Nucleation of superconductivity in a film in a reversing magnetic field

The linearized Ginzburg–Landau operator H = −∂²/∂x² + (−i∂/∂y − A(x))² acts in the continuum strip, with ∂ψ/∂x = 0 at x = 0 and ψ = 0 at x = 1.5. The field B = A′ is 2 for 0 < x < 0.5 and −2 for 0.5 < x < 1.5, and A(0) = 0. Enclose E, the bottom of the spectrum.

Bounds are rounded outwards (lower ones down, upper ones up), and the parabolas' minima are rounded down. Gaps come from the printed numbers.

Here A = 2x and −2x + 2 in turn. For ψ = e^(iky)f(x), the potential for f is (A − k)², with lowest level E(k).

From above, take f = 9 − 4x² on 0 < x < 1.5.
x | ∫f² | ∫f′² | ∫Af² | ∫A²f²
0 to 0.5 | 188/5 | 8/3 | 217/12 | 412/35
0.5 to 1.5 | 136/5 | 208/3 | 176/15 | 1016/105
The best k is ⟨A⟩ ≈ 0.4601, with energy 1.1111 + 0.3310 − 0.2117, so E ≤ 1.231.

A ranges from −1 to 1, and beyond those k the potential only rises. In between, E(k) − k² is a minimum of functions linear in k, so it's concave and lies above its chords. Fine step potentials bound E(k) at each node:
k | E(k) ≥ | parabola below E back to the last node (rounded) | its minimum
−1 | 3.339 | – | –
0.5 | 1.208 | k² − 0.9207k + 1.4183 | 1.206 at 0.46
1 | 1.480 | k² − 0.9560k + 1.4360 | 1.208 at 0.5
The weakest stretch, −1 to 0.5, gives E ≥ 1.206.

Finite elements at k = 0.473 give E ≤ 1.207541. Adding nodes where the bound is weakest, with each E(k) bounded to five places:
nodes | weakest k | lower | gap/max abs(B) | seconds
2 | 0.46 | 1.194 | 0.0068 | 0.03
4 | 0.47 | 1.20734 | 1.0e-4 | 0.06
5 | 0.47 | 1.207451 | 4.5e-5 | 0.07
With 5 nodes, the parabolas stay above the unrounded upper bound outside [0.44, 0.5], so any minimizing k lies there.

At k = 0.473, ⟨x⟩ ≈ 0.44, ⟨(A − k)²⟩ ≈ 0.110 and E″ ≈ 2.0, and the regions hold 0.6147 and 0.3853 of the state (uncertified).